A correlation in the three-state Potts model with couplings of both signs on the hyperoctagon lattice with two types of bond

The infinite hyperoctagon lattice has sites A, B, C and D in each cell (x,y,z). With a bare letter meaning cell 0, the bonds of type 1 are the translates of A–B, A–C(1,0,0) and A–D(0,0,−1); those of type 2 are the translates of B–C, B–D and C–D(0,1,0). Each site has one of the colours a, b, c, and δᵢⱼ is 1 for equal colours and 0 otherwise. The Boltzmann weight has a factor 2^δᵢⱼ for each bond of type 1 and (1/2)^δᵢⱼ for each bond of type 2. Bound ⟨δᵢⱼ⟩ on sites A and C(1,0,0), averaged over the lattice's symmetries, in any periodic Gibbs state.

Bounds are rounded outwards (lower ones down, upper ones up), and the gaps between them come from the printed numbers.

Averaging over lattice symmetries and permuting the colours keeps a state Gibbs. In a Gibbs state any finite set of free sites has Boltzmann probabilities given its boundary (the Dobrushin–Lanford–Ruelle equations), but the boundary's distribution is unknown. So any quantity's average lies between its least and greatest conditional mean, and terms that average to zero by symmetry may be added to it first. The tables give these conditional means, with one boundary state for each distinct row of means, and in each ⟨X⟩ is the wanted average.

Let site 0 = A be free, with the boundary 1 = B, 2 = C(1,0,0), 3 = D(0,0,−1). Take X = (δ₀₁ + δ₀₂ + δ₀₃)/3.
boundary | odds a:b:c | X
aaa | 8:1:1 | 4/5
aab | 4:2:1 | 10/21
abc | 1:1:1 | 1/3
X is least at abc, so ⟨X⟩ ≥ 1/3. X is greatest at aaa, so ⟨X⟩ ≤ 4/5.

Let site 0 = B be free, with the boundary 1 = A, 2 = C, 3 = D. Take X = δ₀₁.
boundary | odds a:b:c | X
aaa | 1:2:2 | 1/5
aab | 2:1:2 | 2/5
abb | 8:1:4 | 8/13
abc | 4:1:1 | 2/3
X is least at aaa, so ⟨X⟩ ≥ 1/5. X is greatest at abc, so ⟨X⟩ ≤ 2/3.

Let sites 0 = A and 1 = B be free, with the boundary 2 = C(1,0,0), 3 = D(0,0,−1), 4 = C, 5 = D. Take X = δ₀₁ and Y = (δ₀₂ + δ₀₃)/2. By symmetry ⟨X⟩ = ⟨Y⟩.
boundary | odds aa:ab:ac:ba:bb:bc:ca:cb:cc | X | Y | X − (4/13)(X − Y) | X + (1/6)(X − Y)
aaaa | 8:16:16:1:8:4:1:4:8 | 4/11 | 20/33 | 0.438 | 0.323
aaab | 8:4:8:1:2:2:1:1:4 | 14/31 | 20/31 | 0.511 | 0.419
aabb | 32:4:16:4:2:4:4:1:8 | 14/25 | 52/75 | 0.601 | 0.538
aabc | 16:4:4:2:2:1:2:1:2 | 10/17 | 12/17 | 0.624 | 0.569
abaa | 4:8:8:2:16:8:1:4:8 | 28/59 | 23/59 | 0.449 | 0.489
abab | 4:2:4:2:4:4:1:1:4 | 6/13 | 5/13 | 74/169 | 0.474
abac | 4:4:2:2:8:2:1:2:2 | 14/27 | 11/27 | 0.484 | 0.537
abcc | 8:4:1:4:8:1:2:2:1 | 17/31 | 13/31 | 0.509 | 53/93
X − (4/13)(X − Y) is least at abab, so ⟨X⟩ ≥ 74/169. X + (1/6)(X − Y) is greatest at abcc, so ⟨X⟩ ≤ 53/93.

Let sites 0 = A, 1 = B and 2 = C(1,0,0) be free, with the boundary 3 = D(0,0,−1), 4 = C, 5 = D, 6 = B(1,0,0), 7 = D(1,1,0). Take X = (δ₀₁ + δ₀₂)/2 and Y = δ₀₃. By symmetry ⟨X⟩ = ⟨Y⟩.
boundary | X | Y | X + (1/6)(X − Y) | X + (4/5)(X − Y)
aaaaa | 124/269 | 100/269 | 0.476 | 0.532
aaaab | 113/243 | 100/243 | 0.474 | 0.508
aaabb | 263/559 | 20/43 | 0.471 | 0.475
aaabc | 59/125 | 12/25 | 353/750 | 0.466
aabab | 18/37 | 50/111 | 0.492 | 0.515
aabac | 26/55 | 5/11 | 0.476 | 0.487
aabbb | 131/258 | 65/129 | 0.508 | 0.511
aabbc | 58/115 | 12/23 | 0.501 | 0.490
aabcc | 25/51 | 26/51 | 0.487 | 0.475
abbbb | 332/607 | 338/607 | 0.545 | 1636/3035
abbbc | 148/271 | 156/271 | 0.541 | 0.523
abbcc | 157/299 | 13/23 | 0.518 | 0.493
abcbc | 34/61 | 36/61 | 0.552 | 0.531
X + (1/6)(X − Y) is least at aaabc, so ⟨X⟩ ≥ 353/750. X + (4/5)(X − Y) is greatest at abbbb, so ⟨X⟩ ≤ 1636/3035.

Using every such identity gives a linear program for the boundary states' probabilities. Each row below adds one set of free sites, which replaces any that it contains. Gaps are relative to |⟨δᵢⱼ⟩ − 1/3|, the distance from random states, which is 0.171 at the last row's midpoint.
region added | unknowns | ⟨δᵢⱼ⟩ ≥ | ⟨δᵢⱼ⟩ ≤ | gap | time
each single site | 7 | 0.333 | 0.667 | 195% | 0.01 s
A, B | 10 | 0.437 | 0.570 | 78% | <0.01 s
B, C | 20 | 0.437 | 0.550 | 66% | 0.01 s
A, B, C(1,0,0) | 35 | 0.476 | 0.532 | 33% | 0.03 s
A, B, C | 66 | 0.478 | 0.525 | 27% | 0.04 s
D(0,0,−1), A, B, C(1,0,0) | 72 | 0.484 | 0.525 | 24% | 0.04 s
A, B, A(1,0,0), B(1,0,0), C(1,0,0) | 396 | 0.490 | 0.518 | 16% | 2 s

In row 6, the range is [0.476, 0.539] from one region and its own symmetries alone, the same with identities between single sites and [0.483, 0.525] with those between pairs. With the weight 2^(δᵢⱼ) changed to w^(δᵢⱼ), row 6 gives [0.380, 0.391] at w = 5/4, [0.419, 0.441] at w = 3/2, [0.573, 0.642] at w = 3 and [0.676, 0.766] at w = 5.